Single positivity conditions for spinless fermions on a square pyramid

The c are fermion operators, and n = c†c. There are N particles. Enclose the lowest eigenvalue E₀ of
  H = 6n₁n₂ + 6n₁n₄ + 6n₁n₅ + 6n₂n₃ + 6n₂n₅ + 6n₃n₄ + 6n₃n₅ + 6n₄n₅ − (c†₁c₂ + c†₁c₄ + c†₁c₅ + c†₂c₃ + c†₂c₅ + c†₃c₄ + c†₃c₅ + c†₄c₅ + h.c.); N = 3

Bounds are rounded outwards (lower ones down, upper ones up). Percentages come from the rounded numbers as printed.

H is unchanged by complex conjugation and the site permutations (1 2 3 4) and (1 3). Average the ground state over the group that these generate, and write ≃ between operators that then have equal means. Then H ≃ −8c†₁c₂ − 8c†₁c₅ + 24n₁n₂ + 24n₁n₅. The aim is to write this as a constant plus positive multiples of operators P with ⟨P⟩ ≥ 0. Below, |A|² is A†A. The standard conditions D, Q and G are A†A for A made of cc, c†c† and c†c, while T1 and T2 are A†A + AA† for ccc and c†cc.

With inequalities on single sites and bonds, the operators are
  P₁ = Σn − 3 ≃ −3 + 4n₁ + n₅ (mean 0)
  P₂ = (1 − n₁)(1 − n₂) = 1 − n₁ − n₂ + n₁n₂ ≃ 1 − 2n₁ + n₁n₂ (Q)
  P₃ = |n₁(1 − n₂) − c†₁c₂|² = n₁ + n₂ − 2n₁n₂ − (c†₁c₂ + h.c.) ≃ 2n₁ − 2c†₁c₂ − 2n₁n₂
  P₄ = n₁n₅ (D)
  P₅ = (1 − n₁)(1 − n₅) = 1 − n₁ − n₅ + n₁n₅ (Q)
  P₆ = |n₁(1 − n₅) − c†₁c₅|² = n₁ + n₅ − 2n₁n₅ − (c†₁c₅ + h.c.) ≃ n₁ + n₅ − 2c†₁c₅ − 2n₁n₅
Then 3H ≃ 56P₁ + 96P₂ + 12P₃ + 28P₄ + 68P₅ + 12P₆ + 4, so E₀ ≥ 4/3 ≥ 1.3333.

Allowing triangles too, the new operators are
  P₇ = |c†₁ + c†₂ + c†₅|² = 3 − n₁ − n₂ − n₅ − (c†₁c₂ + c†₁c₅ + c†₂c₅ + h.c.) ≃ 3 − 2n₁ − n₅ − 2c†₁c₂ − 4c†₁c₅
  P₈ = n₁n₂n₅ + (1 − n₁)(1 − n₂)(1 − n₅) = 1 − n₁ − n₂ − n₅ + n₁n₂ + n₁n₅ + n₂n₅ ≃ 1 − 2n₁ − n₅ + n₁n₂ + 2n₁n₅ (T1)
Then H ≃ 14P₁ + 16P₂ + 2P₃ + 2P₇ + 12P₈ + 8, so E₀ ≥ 8.

For an upper bound, take the state (unnormalized; a ket lists its sites' occupations, and its own creation operators stand in the order of those sites):
  4|11100⟩ + 4|11010⟩ + |11001⟩ + 4|10110⟩ − |10011⟩ + 4|01110⟩ + |01101⟩ + |00111⟩ on sites 1, 2, 3, 4 and 5, with ⟨c†₁c₂⟩ = ⟨c†₁c₄⟩ = ⟨c†₂c₃⟩ = ⟨c†₃c₄⟩ = 4/17, ⟨c†₁c₅⟩ = ⟨c†₂c₅⟩ = ⟨c†₃c₅⟩ = ⟨c†₄c₅⟩ = 2/17, ⟨n₁n₂⟩ = ⟨n₁n₄⟩ = ⟨n₂n₃⟩ = ⟨n₃n₄⟩ = 33/68, ⟨n₁n₅⟩ = ⟨n₂n₅⟩ = ⟨n₃n₅⟩ = ⟨n₄n₅⟩ = 1/34
This gives −8·(4/17) − 8·(2/17) = −48/17 from the hopping and 24·(33/68) + 24·(1/34) = 210/17 from the interaction. So ⟨H⟩ = 162/17 ≤ 9.5295.

Hence 8 ≤ E₀ ≤ 9.5295, a gap of 54% of the energy that the trial state gains by hopping (2.824). Numerically (uncertified) E₀ ≈ 9.5279, so the lower bound has over 99% of the slack.